Slowest relaxation of exchange of quanta between equally spaced levels

N particles react by
A + C ⇌ 2B, k = 9 forward, 2 back
A + D ⇌ B + C, k = 6 forward, 1 back
A + E ⇌ B + D, k = 3 forward, 2 back
A + E ⇌ 2C, k = 2 forward, 1 back
B + D ⇌ 2C, k = 4 forward, 3 back
B + E ⇌ C + D, k = 1 forward, 3 back
C + E ⇌ 2D, k = 1 forward, 4 back
at rates k·nn′/N, or k·n(n − 1)/N for like reactants. Bound the master equation's least nonzero decay rate Δ, over all compositions, as N → ∞.

All bounds are rounded outwards (lower ones down, upper ones up). The percentage width comes from the printed bounds.

Write dp/dt = −Hp/N. Detailed balance holds at A:B:C:D:E = 1:3:2:1:2, so H is similar to a sum of positive terms hᵢⱼ, one for each pair of particles. It conserves n(B) + 2n(C) + 3n(D) + 4n(E). Two particles: H = [[9,−4], [−9,4]] on AC,BB; H = [[6,−1], [−6,1]] on AD,BC; H = [[5,−2,−2], [−3,6,−6], [−2,−4,8]] on AE,BD,CC; H = [[1,−3], [−1,3]] on BE,CD; H = [[1,−8], [−1,8]] on CE,DD; and H = 0 on any other pair. So a pair term has norm 13.

Upper bounds. The fractions obey a′ = −9ac − 6ad − 5ae + 2b² + bc + 2bd + c², b′ = 18ac + 6ad + 3ae − 4b² − bc − 6bd − be + 3c² + 3cd, c′ = −9ac + 6ad + 4ae + 2b² − bc + 8bd + be − 8c² − 3cd − ce + 4d², d′ = −6ad + 3ae + bc − 6bd + be + 3c² − 3cd + 2ce − 8d², e′ = −5ae + 2bd − be + c² + 3cd − ce + 4d². Near an equilibrium, linear observables are eigenfunctions up to an error of order 1/√N, so each nonzero eigenvalue x of the linearized dynamics is at least Δ. Among the species present, its matrix is minus the Jacobian. For absent species it is instead minus the rate matrix of one such particle in that background, which counts as lost when a reaction leaves two of them. A search for equilibria with low x gave these examples. By composition A:B:C:D:E,
1:0:0:0:0 has [[0,0,0,0,0], [0,0,0,0,0], [0,0,9,0,0], [0,0,0,6,0], [0,0,0,0,5]], x²(x − 5)(x − 6)(x − 9) = 0, so Δ ≤ 5.
0:0:0:0:1 has [[5,0,0,0,0], [0,1,0,0,0], [0,0,1,0,0], [0,0,0,0,0], [0,0,0,0,0]], x²(x − 1)²(x − 5) = 0, so Δ ≤ 1.
1:18:72:216:2592 has [[14904,−576,−153,−30,5], [−10368,4104,−1080,−114,15], [−11016,−4320,4419,−1662,50], [−6480,−1368,−4986,3786,−165], [12960,2160,1800,−1980,95]]/2899, so Δ ≤ 1.447.
1:3:2:1:2 has [[34,−16,2,0,5], [−48,34,−30,6,0], [4,−20,49,−32,−5], [0,2,−16,46,−10], [10,0,−5,−20,10]]/9, x²(81x³ − 1557x² + 9325x − 17440) = 0, so Δ ≤ 3.845.
1:6:8:8:32 has [[280,−48,−13,−6,5], [−288,136,−84,6,3], [−104,−112,199,−94,−2], [−48,8,−94,194,−25], [160,16,−8,−100,19]]/55, x²(166375x³ − 2504700x² + 12013375x − 17982314) = 0, so Δ ≤ 2.995.

Lower bounds. H² sums products of pair terms that coincide (≥ 0), share one particle (T) or are disjoint (R ≥ 0). If T + tR ≥ κH for n particles and some fixed t, averaging over the n-subsets of N particles gives T + tR(n − 3)/(N − 3) ≥ κH(N − 2)/(n − 2). For large N the left side is at most H², so Δ ≥ κ/(n − 2). For n = 3, κ is the least generalized eigenvalue away from the zero mode. On the classes of connected states on which H acts:
AAC,ABB: H = [[18,−4], [−18,4]], T = [[162,−36], [−162,36]], κ = 9
AAD,ABC,BBB: H = [[12,−1,0], [−12,10,−12], [0,−9,12]], T = [[72,−15,12], [−180,96,−108], [108,−81,96]], κ² − 14κ + 39 = 0, κ = 7 − √10
AAE,ABD,ACC,BBC: H = [[10,−2,−2,0], [−6,12,−6,−2], [−4,−4,26,−4], [0,−6,−18,6]], T = [[50,−22,−46,12], [−66,84,−102,2], [−92,−68,454,−68], [108,6,−306,54]], 11κ³ − 279κ² + 1545κ − 613 = 0, κ = 0.4295
ABE,ACD,BBD,BCC: H = [[6,−3,−4,−2], [−1,18,−4,−2], [−3,−9,16,−6], [−2,−6,−8,10]], T = [[16,−12,−32,12], [−4,204,−64,−16], [−24,−144,168,−54], [12,−48,−72,58]], 49κ³ − 1085κ² + 6608κ − 8304 = 0, κ = 1.690
ACE,ADD,BBE,BCD,CCC: H = [[15,−8,−4,−2,−6], [−1,20,0,−1,0], [−9,0,6,−3,0], [−3,−12,−2,10,−18], [−2,0,0,−4,24]], T = [[126,−184,−28,8,−156], [−23,264,6,−21,24], [−63,108,18,−18,108], [12,−252,−12,111,−360], [−52,64,16,−80,384]], 9κ⁴ − 345κ³ + 4235κ² − 17648κ + 12564 = 0, κ = 0.8876
ADE,BCE,BDD,CCD: H = [[11,−1,−4,−2], [−6,3,−8,−6], [−3,−1,20,−6], [−2,−1,−8,14]], T = [[66,−1,−72,−6], [−6,9,−40,−18], [−54,−5,264,−114], [−6,−3,−152,138]], 23κ³ − 554κ² + 3659κ − 6420 = 0, κ = 2.812
AEE,BDE,CCE,CDD: H = [[10,−2,−2,0], [−6,7,−6,−6], [−4,−4,10,−8], [0,−1,−2,14]], T = [[50,−12,−14,28], [−36,21,0,−54], [−28,0,38,−96], [14,−9,−24,122]], 47κ³ − 741κ² + 3215κ − 3813 = 0, κ = 1.965
BEE,CDE,DDD: H = [[2,−3,0], [−2,4,−24], [0,−1,24]], T = [[2,−6,72], [−4,25,−456], [2,−19,384]], κ² − 17κ + 13 = 0, κ = (17 − √237)/2
CEE,DDE: H = [[2,−8], [−2,8]], T = [[2,−8], [−2,8]], κ = 1
So Δ ≥ 0.429.
For n = 4, t = 1, κ is the least generalized eigenvalue away from the zero mode. On the worst classes of connected states on which H acts:
ACEE,ADDE,BBEE,BCDE,BDDD,CCCE,CCDD: H = [[21,−8,−4,−2,0,−6,0], [−2,25,0,−1,−6,0,−2], [−9,0,8,−3,0,0,0], [−6,−12,−4,12,−24,−18,−12], [0,−3,0,−1,42,0,−6], [−4,0,0,−4,0,27,−8], [0,−2,0,−1,−12,−3,28]], T + R = [[324,−272,−56,−8,96,−210,88], [−68,484,12,−18,−312,36,−44], [−126,108,44,−30,72,108,36], [−24,−216,−40,190,−864,−396,−120], [12,−156,4,−36,1464,36,−324], [−140,96,32,−88,192,546,−320], [22,−44,4,−10,−648,−120,684]], κ = 2.690
BEEE,CDEE,DDDE: H = [[3,−3,0], [−3,5,−24], [0,−2,24]], T + R = [[6,−12,72], [−12,52,−480], [6,−40,408]], κ² − 19κ + 28 = 0, κ = (19 − √249)/2
CEEE,DDEE: H = [[3,−8], [−3,8]], T + R = [[6,−16], [−6,16]], κ = 2
So Δ ≥ 0.805.

Lower bounds on Δ as n grows. Knabe's version uses only the n-particle gap ε and the pair term's norm, and the other columns are κ/(n − 2):
n | largest matrix | gap ε of H ≥ | Knabe (ε − 13)/(n − 2) | t = 0 | t = 1 | t = 100 | seconds
3 | 5 | 4.851 | none | 0.429 | 0.429 | 0.429 | 0.09
4 | 8 | 5.704 | none | 0.805 | 0.805 | 0.805 | 0.1
5 | 12 | 6.559 | none | 0.807 | 0.807 | 0.807 | 0.1
7 | 24 | 8.276 | none | 0.811 | 0.811 | 0.811 | 0.2
10 | 55 | 10.86 | none | 0.817 | 0.817 | 0.817 | 0.5
15 | 150 | 15.21 | 0.17 | 0.826 | 0.826 | 0.826 | 2

So 0.826 ≤ Δ ≤ 1, a width of 17% of the upper bound. A worst state (uncertified) at n = 15, t = 100 has mean composition ≈0:6:<1:3:91%, against 0:0:0:0:100% for the best equilibrium above.